Entropy of a five-state model with exclusions on the square lattice

Each site of the infinite square lattice is in one of the states a, b, c, d, e. Nearest neighbours may not form the pairs ae, bd, cc, cd, ce, dd or ee, in either order. All allowed configurations have weight 1. Bound κ = lim Z^(1/N), where Z sums these weights on a rectangle of N sites with free boundaries. The entropy per site is ln κ.

Bounds are rounded outwards (lower ones down, upper ones up), and the gaps between them come from the printed numbers.

Let λₙ and μₙ be the growth factors of Z per row on an open strip and on a cylinder, with rows of n sites. Building Z column by column instead uses a matrix S that is symmetric, because the weights are mirror symmetric. Rayleigh's principle for S, with half of a strip as trial vector, gives κ^(n−m) ≥ λₙ/λₘ for odd m < n, and tr Sⁿ gives κⁿ ≤ μₙ for even n (Calkin–Wilf).

Each growth factor is the top eigenvalue of a transfer matrix T. Rows equivalent under spatial symmetry or exchanging a with b and d with e form one class, as do those joined by a slash, which continue alike. Entry (i, j) sums the weights of all rows of class j that can follow one of class i. Rows that are forbidden, or that nothing can follow, are left out.

Strip of 1, on a, c, d: T = [2 1 1; 2 0 0; 1 0 1] has the characteristic factor x³ − 3x² − x + 2, so λ₁ ≈ 3.1149.
Strip of 2, on aa, ab, ac, ad, de: T = [2 2 4 2 0; 2 2 4 2 1; 2 2 2 1 0; 1 1 1 2 1; 0 1 0 2 1] maps (28, 29, 21, 14, 8) to (226, 234, 170, 114, 65), so 234/29 ≤ λ₂ ≤ 114/14. Numerically, λ₂ ≈ 8.0885. Closing it changes nothing, so μ₂ = λ₂.
Strip of 3, on aaa, aab, aac, aad, aba, abc, abe, aca, acb, ada, ade, cac, cad, dad, ded: T = [2 4 4 2 2 4 2 2 2 1 0 2 2 1 0; 2 4 4 2 2 4 2 2 2 1 1 2 2 0 0; 2 4 2 1 2 2 1 2 2 1 0 0 0 0 0; 1 2 1 2 1 1 1 1 1 1 1 0 1 0 0; 2 4 4 2 2 4 2 2 2 1 2 2 2 1 1; 2 4 2 1 2 2 1 2 2 1 1 0 0 0 0; 1 2 1 1 1 1 2 1 1 1 2 0 1 1 1; 2 4 4 2 2 4 2 0 0 0 0 2 2 1 0; 2 4 4 2 2 4 2 0 0 0 0 2 2 0 0; 1 2 2 2 1 2 2 0 0 1 2 1 2 1 1; 0 1 0 1 1 1 2 0 0 1 2 0 1 1 1; 2 4 0 0 2 0 0 2 2 1 0 0 0 0 0; 1 2 0 1 1 0 1 1 1 1 1 0 0 0 0; 1 0 0 0 1 0 2 1 0 1 2 0 0 1 1; 0 0 0 0 1 0 2 0 0 1 2 0 0 1 1] maps (49, 49, 36, 22, 51, 37, 24, 41, 40, 26, 14, 27, 17, 12, 8) to (1068, 1070, 776, 477, 1104, 790, 513, 880, 868, 571, 298, 584, 365, 263, 173), so 298/14 ≤ λ₃ ≤ 571/26. Numerically, λ₃ ≈ 21.636.
Cylinder of 3, on aaa/aab, aac/abc, aad: T = [8 12 3; 8 8 2; 4 4 3] has the characteristic factor x³ − 19x² − 4x + 64, so μ₃ ≈ 19.033.
Cylinder of 4, on aaaa, aaab, aaac, aaad, aabb, aabc, abab, abac, abad, abed, acac, acad, acbc, adad, aded, dede: T = [2 8 8 4 4 16 2 8 4 0 4 4 4 2 0 0; 2 8 8 4 4 16 2 8 4 2 4 4 4 1 1 0; 2 8 6 3 4 12 2 6 3 0 2 2 2 1 0 0; 1 4 3 4 2 6 1 3 3 2 1 3 1 1 1 0; 2 8 8 4 4 16 2 8 4 2 4 4 4 0 0 0; 2 8 6 3 4 12 2 6 3 1 2 2 2 0 0 0; 2 8 8 4 4 16 2 8 4 4 4 4 4 2 4 1; 2 8 6 3 4 12 2 6 3 2 2 2 2 1 1 0; 1 4 3 3 2 6 1 3 4 4 1 3 1 2 4 1; 0 2 0 2 1 2 1 2 4 4 0 2 0 2 4 1; 2 8 4 2 4 8 2 4 2 0 2 2 2 1 0 0; 1 4 2 3 2 4 1 2 3 2 1 2 1 1 1 0; 2 8 4 2 4 8 2 4 2 0 2 2 2 0 0 0; 1 2 2 2 0 0 1 2 4 4 1 2 0 2 4 1; 0 1 0 1 0 0 1 1 4 4 0 1 0 2 4 1; 0 0 0 0 0 0 1 0 4 4 0 0 0 2 4 1] maps (41, 41, 32, 19, 41, 32, 42, 33, 20, 10, 27, 16, 26, 11, 6, 4) to (2144, 2159, 1698, 990, 2142, 1697, 2212, 1724, 1044, 535, 1401, 826, 1390, 562, 321, 212), so 562/11 ≤ μ₄ ≤ 321/6. Numerically, μ₄ ≈ 52.619.

Each eigenvalue lies between a Rayleigh quotient and the largest ratio (Tv)ᵢ/vᵢ of a positive vector (Collatz–Wielandt), and what follows uses those enclosures unrounded, or the exact values. The table takes the best m, and gives the least gap so far in ln κ over the entropy, Δ ≈ 0.989 per site. The time at n = 5 includes finding μ₅.
n | m | κ ≥ | κ ≤ | gap/Δ | time
2 | 1 | 2.5967 | 2.8441 | 9.2% | <0.01 s
3 | 1 | 2.6355 | – | 7.7% | <0.01 s
4 | 3 | 2.6843 | 2.6934 | 0.34% | 0.01 s
5 | 3 | 2.6858 | – | 0.29% | 0.05 s
6 | 5 | 2.68784 | 2.68831 | 0.018% | 0.4 s
7 | 5 | 2.68791 | – | 0.015% | 0.4 s
8 | 7 | 2.687997 | 2.688027 | 0.0011% | 13 s

Parity matters here: μ₃^(1/3) = 2.670 is below κ. The trial vector may also weight the states a, b, c, d, e along each side of the strip: (4, 4, 3, 2, 2) lifts √(λ₃/λ₁) from 2.63552 to 2.68719, and (4, 4, 3, 2, 2) lifts √(λ₅/λ₃) from 2.685846 to 2.687990.

Altogether 0.988796 ≤ ln κ ≤ 0.988808. With activities exp(∓0.01) for state c, μ₈ gives κ ≤ 2.683878 and κ ≤ 2.692205. By convexity, with κ ≥ 2.687997, its share ρ of the sites obeys 0.1533 ≤ ρ ≤ 0.1565.